LiH³⁺ at a bond length of 1 in a trap: bounding the mean square distance from the axis from both sides by a moment bootstrap

An electron moves around two fixed nuclei on the z axis: A, of charge 3, at z = −0.5, and B, of charge 1, at z = 0.5. Its distances are a from A, b from B and r from the origin. A harmonic trap of frequency 5 is centred on the origin. E is the ground-state energy. In atomic units, without the constant Coulomb energy between A and B,
  H = −∇²/2 + V, with V = −3/a − 1/b + 25r²/2.
Take it as known from a trial state that E ≤ −1.08576. The trial state's other means are not bounds, however. The task is to bound the mean square distance from the axis in the exact state, without a basis set.

Use the prolate spheroidal coordinates λ = a + b and μ = a − b, and let p = λ² − μ², so that λ ≥ 1, −1 ≤ μ ≤ 1 and V = 25(−1 + λ² + μ²)/8 − 8λ/p + 4μ/p. The lowest state is unique and has no nodes, so it is a function of λ and μ. With Δ = ∇²,
  |∇λ|² = 4(λ² − 1)/p, |∇μ|² = 4(1 − μ²)/p, ∇λ·∇μ = 0, Δλ = 8λ/p, Δμ = −8μ/p.
The quantity to bound is the mean of O = −1/4 + λ²/4 + μ²/4 − λ²μ²/4. In the trial state, which comes from a large variational calculation, this mean is about 0.120 (computed).

Let ψ be the lowest state, ⟨X⟩ the mean of X with weight |ψ|², and g = ∇ ln ψ. For any function f, ⟨f(H − E)⟩ = 0, which after integrating by parts reads
  ⟨f|g|²/2 + f(V − E) − Δf/4⟩ = 0.
For any vector field Y, integrating by parts gives
  ⟨Y·g + div Y/2⟩ = 0,
where div(h∇v) = ∇h·∇v + hΔv. Here Y and ∇f must stay bounded near the charges, have no jumps, and grow at most like a power, so that no boundary term is left. The bootstrap keeps a few of these identities, forgets that they come from a wave function, and allows any probability distribution of the configuration and of g that satisfies them. The bound is the most extreme mean of any allowed distribution. An identity that this distribution already satisfies can't improve it alone. One that it violates may not either, if other distributions tie with it. To prove a bound, add the identities with multipliers, so that f and Y become sums. Completing the square in g gives
  ⟨f(V − E) − Δf/4 + div Y/2 − |Y|²/(2f)⟩ ≤ 0, provided that f ≥ 0.
As f ≥ 0, this stays true with E raised to −1.08576. Call the function in these brackets U. Then if O + U ≥ C everywhere, ⟨O⟩ ≥ C, and if O − U ≤ C everywhere, ⟨O⟩ ≤ C. “Proved” means that this was verified rigorously for all configurations by Bernstein subdivision. Proved bounds are rounded outwards. Limits are for ε → 0⁺, and a vanishing probability can still add to a mean that is large there. The distributions are rounded, so they meet even the kept identities only to within about 3% of their terms.

Each round scans a list of 27 simple identities for single additions, taking each f with its matching Y. It also looks for groups, by adding all the identities up to some degree and, if they gain, dropping the least useful in turn. It sets aside additions that gain too little, are numerically doubtful, or would bring more than 6 new identities or 14 in all. Of the rest it keeps the one with the largest estimate of ln(old gap/new gap)/(n + 1), even if another has a better bound. Here n is the number of identities added, and the gap is to the trial state's mean of O. Any other additions shown are picked afterwards, and only if their bounds are worse and don't nearly tie. The tests on the distributions also come afterwards, and play no part in the choice.

First the lower bound. Start with (1) and (2):
  (1) f = 1: ⟨|g|²⟩/2 + 25⟨−1 + λ² + μ²⟩/8 − 8⟨λ/p⟩ + 4⟨μ/p⟩ − E = 0.
  (2) Y = ∇λ: ⟨∇λ·g⟩ + 4⟨λ/p⟩ = 0.
These alone give nothing beyond the range of O itself (computed).

Round 1. Some of the candidate identities:
  (3) Y = ∇μ: ⟨∇μ·g⟩ − 4⟨μ/p⟩ = 0.
  (4) f = μ: ⟨μ|g|²⟩/2 + 2⟨μ/p⟩ − 8⟨λμ/p⟩ + 4⟨μ²/p⟩ + 25⟨μ(−1 + λ² + μ²)⟩/8 − E⟨μ⟩ = 0.
  (5) Y = μ∇μ: ⟨μ∇μ·g⟩ + 2⟨1/p⟩ − 6⟨μ²/p⟩ = 0.
  (6) Y = λ∇λ: ⟨λ∇λ·g⟩ + 6⟨λ²/p⟩ − 2⟨1/p⟩ = 0.
  (7) Y = μ∇λ: ⟨μ∇λ·g⟩ + 4⟨λμ/p⟩ = 0.
  (8) Y = λ∇μ: ⟨λ∇μ·g⟩ − 4⟨λμ/p⟩ = 0.
Adding identities to those kept so far would give (computed):
  (4) and (7): no gain (meaning under about 1% of what is left to gain)
  (3), (4), (5), (6) and (8): ⟨O⟩ ≥ 0.040
  (6): no gain
Keep (3), (4), (5), (6) and (8). Leaving one of them out would give, for example (computed):
  (3), (4), (5) and (6) alone: ⟨O⟩ ≥ 0.006
  (3), (4), (5) and (8) alone: ⟨O⟩ ≥ 0.024
With f = 0.0753 + 0.011μ and Y = (0.11 + 0.05λ)∇λ + (−0.18 + 0.2λ − 0.02μ)∇μ, ⟨O⟩ ≥ 0.038 is proved.
The allowed distribution with the smallest ⟨O⟩ is about this one (computed), which no wave function has:
  probability 0.65 at λ = 1.11, μ = −0.35 (0.38 from A), with g = −2.32∇λ − 0.69∇μ
  probability 0.13 at λ = 1.67, μ = −1 (on the axis, 0.34 from A), with g = −3.01∇λ − 2.71∇μ
  probability 0.11 at λ = 1.5, μ = 1 (on the axis, 0.25 from B), with g = −2.14∇λ − 1.16∇μ
  probability 0.11 at λ = 1.408, μ = −0.86 (0.27 from A), with g = −2.74∇λ − 1.8∇μ
  probability 0.26ε at λ = 1, μ = ε − 1 (at A), with g = −2.49∇λ − 0.62∇μ

Round 2. Some of the candidate identities, tested on this distribution with E = −1.08576:
  (7) as above.
    Here the left side is 1.88 − 1.82 ≈ 0.06.
  (9) Y = λμ∇λ: ⟨λμ∇λ·g⟩ + 6⟨λ²μ/p⟩ − 2⟨μ/p⟩ = 0.
    Here the left side is 2.85 − 3.23 + 0.79 ≈ 0.41.
  (10) f = λ: ⟨λ|g|²⟩/2 − 2⟨λ/p⟩ − 8⟨λ²/p⟩ + 25⟨λ(−1 + λ² + μ²)⟩/8 + 4⟨λμ/p⟩ − E⟨λ⟩ = 0.
    Here the left side is 9.7 − 2.3 − 11.4 + 4.7 − 1.8 + 1.4 ≈ 0.3.
  (11) Y = μ²∇λ: ⟨μ²∇λ·g⟩ + 4⟨λμ²/p⟩ = 0.
    Here the left side is −3.37 + 2.22 ≈ −1.15.
  (12) Y = λμ²∇λ: ⟨λμ²∇λ·g⟩ + 6⟨λ²μ²/p⟩ − 2⟨μ²/p⟩ = 0.
    Here the left side is −5.19 + 4.49 − 0.86 ≈ −1.56.
Adding identities to those kept so far would give (computed):
  (7): no gain
  (9): ⟨O⟩ ≥ 0.044
  (10): no gain
  (11): ⟨O⟩ ≥ 0.074
  (12): ⟨O⟩ ≥ 0.084
Keep (12). With f = 0.0623 + 0.0012μ and Y = (0.06 + 0.1λ − 0.043λμ²)∇λ + (0.023 + 0.03λ − 0.014μ)∇μ, ⟨O⟩ ≥ 0.083 is proved.
One more round was tried, but did not end in a better proved bound.

Now the upper bound. Start with (1) and (2).
With f = 0.089 and Y = 0.27∇λ, ⟨O⟩ ≤ 1.02 is proved.
The allowed distribution with the largest ⟨O⟩ is about this one (computed), which no wave function has:
  probability 0.55 at λ = 2.9, μ = 0 (in the midplane), with g = −3.03∇λ
  probability 0.45 at λ = 1.09, μ = −1 (on the axis, 0.045 from A), with g = −3.03∇λ

Round 1. Some of the candidate identities, tested on this distribution with E = −1.08576:
  (10) as above.
    Here the left side is 34.8 − 5.6 − 27.1 + 38.8 − 10.4 + 2.3 ≈ 32.8.
  (6) as above.
    Here the left side is −23.0 + 20.4 − 4.9 ≈ −7.5.
  (5) as above.
    Here the left side is 0 + 4.9 − 14.4 ≈ −9.5.
  (4) as above.
    Here the left side is −8.3 − 4.8 + 20.9 + 9.6 − 1.7 − 0.5 ≈ 15.2.
  (7) as above.
    Here the left side is 5.5 − 10.4 ≈ −4.9.
  (8) as above.
    Here the left side is 0 + 10.4 ≈ 10.4.
Adding identities to those kept so far would give (computed):
  (6) and (10): ⟨O⟩ ≤ 0.44
  (5): ⟨O⟩ ≤ 0.35
  (4) and (7): ⟨O⟩ ≤ 0.70
  (8): ⟨O⟩ ≤ 0.49
  (7): ⟨O⟩ ≤ 0.86
Keep (5). With f = 0.089 and Y = 0.16∇λ − 0.11μ∇μ, ⟨O⟩ ≤ 0.36 is proved.
The allowed distribution with the largest ⟨O⟩ is about this one (computed), which no wave function has:
  probability 0.9 at λ = 1.6, μ = −0.1 (0.75 from A), with g = −1.8∇λ − 0.12∇μ
  probability 0.1 at λ = 1, μ = −0.87 (between A and B, 0.065 from A), with g = −1.8∇λ − 1.08∇μ

Round 2. Some of the candidate identities, tested on this distribution with E = −1.08576:
  (10) as above.
    Here the left side is 6.0 − 2.0 − 10.5 + 7.3 − 1.7 + 1.7 ≈ 0.8.
  (6) as above.
    Here the left side is −6.34 + 7.89 − 1.53 ≈ 0.02.
  (9) as above.
    Here the left side is 0.63 − 2.69 + 0.79 ≈ −1.27.
  (3) as above.
    Here the left side is −0.60 + 1.57 ≈ 0.97.
Adding identities to those kept so far would give (computed):
  (6) and (10): ⟨O⟩ ≤ 0.287
  (9): ⟨O⟩ ≤ 0.267
  (3): ⟨O⟩ ≤ 0.316
Keep (9). With f = 0.0883 and Y = (0.12 − 0.085λμ)∇λ − 0.06μ∇μ, ⟨O⟩ ≤ 0.271 is proved.
The allowed distribution with the largest ⟨O⟩ is about this one (computed), which no wave function has:
  probability 0.863 at λ = 1.38, μ = −0.12 (0.63 from A), with g = −1.52∇λ − 0.082∇μ
  probability 0.1 at λ = 2.1, μ = −0.4 (0.85 from A), with g = −2.17∇λ − 0.27∇μ
  probability 0.037 at λ = 1.9, μ = −1 (on the axis, 0.45 from A), with g = −3.19∇λ − 0.68∇μ
  probability 0.43ε at λ = 1, μ = ε − 1 (at A), with g = −2.32∇λ − 0.68∇μ

Round 3. Some of the candidate identities, tested on this distribution with E = −1.08576:
  (7) as above.
    Here the left side is 1.05 − 1.35 ≈ −0.30.
  (8) as above.
    Here the left side is −0.25 + 1.35 ≈ 1.10.
  (3) as above.
    Here the left side is −0.17 + 1.17 ≈ 1.00.
  (4) as above.
    Here the left side is −1.29 − 0.59 + 2.70 + 0.96 − 1.16 − 0.20 ≈ 0.42.
  (6) as above.
    Here the left side is −5.82 + 7.44 − 1.42 ≈ 0.20.
Adding identities to those kept so far would give (computed):
  (7): ⟨O⟩ ≤ 0.265
  (8): ⟨O⟩ ≤ 0.261
  (3), (4), (6) and (7): ⟨O⟩ ≤ 0.204
  (6): no gain
Keep (3), (4), (6) and (7). Leaving one of them out would give, for example (computed):
  (3), (4) and (7) alone: ⟨O⟩ ≤ 0.230
  (3), (4) and (6) alone: ⟨O⟩ ≤ 0.216
With f = 0.1599 + 0.11μ and Y = (0.178 + 0.08λ + 0.09μ + 0.045λμ)∇λ + (0.13 + 0.048μ)∇μ, ⟨O⟩ ≤ 0.208 is proved.
The allowed distribution with the largest ⟨O⟩ is about this one (computed), which no wave function has:
  probability 0.462 at λ = 1.136, μ = −0.18 (0.48 from A), with g = −1.74∇λ − 0.866∇μ
  probability 0.44 at λ = 1.706, μ = −0.44 (0.63 from A), with g = −2.16∇λ − 0.977∇μ
  probability 0.058 at λ = 1.216, μ = −1 (on the axis, 0.11 from A), with g = −2.62∇λ − 1.64∇μ
  probability 0.027 at λ = 1.255, μ = −1 (on the axis, 0.13 from A), with g = −2.64∇λ − 1.64∇μ
  probability 0.013 at λ = 1, μ = −0.96 (between A and B, 0.020 from A), with g = −2.36∇λ − 1.55∇μ
  probability 0.026ε at λ = 1 + ε, μ = 1 (at B), with g = −1.46∇λ − 0.66∇μ

Round 4. Some of the candidate identities, tested on this distribution with E = −1.08576:
  (11) as above.
    Here the left side is −1.43 + 1.76 ≈ 0.33.
  (8) as above.
    Here the left side is −2.35 + 2.20 ≈ −0.15.
  (13) f = μ²: ⟨μ²|g|²⟩/2 − 2⟨(1 − μ²)/p⟩ + 4⟨μ²/p⟩ − 8⟨λμ²/p⟩ + 4⟨μ³/p⟩ + 25⟨μ²(−1 + λ² + μ²)⟩/8 − E⟨μ²⟩ = 0.
    Here the left side is 1.88 − 1.00 + 1.51 − 3.51 − 1.27 + 1.01 + 0.21 ≈ −1.17.
  (10) as above.
    Here the left side is 8.2 − 2.2 − 11.0 + 6.0 − 2.2 + 1.5 ≈ 0.3.
Adding identities to those kept so far would give (computed):
  (8): ⟨O⟩ ≤ 0.198
  (11) and (13): ⟨O⟩ ≤ 0.176
  (10): ⟨O⟩ ≤ 0.203
Keep (11) and (13). Leaving one of them out would give, for example (computed):
  (11) alone: ⟨O⟩ ≤ 0.197
  (13) alone: ⟨O⟩ ≤ 0.178
With f = 0.1565 + 0.03μ − 0.045μ² and Y = (0.164 + 0.1λ + 0.02μ + 0.037λμ − 0.02μ²)∇λ + (0.126 + 0.002μ)∇μ, ⟨O⟩ ≤ 0.178 is proved.

Together, 0.083 ≤ ⟨O⟩ ≤ 0.178.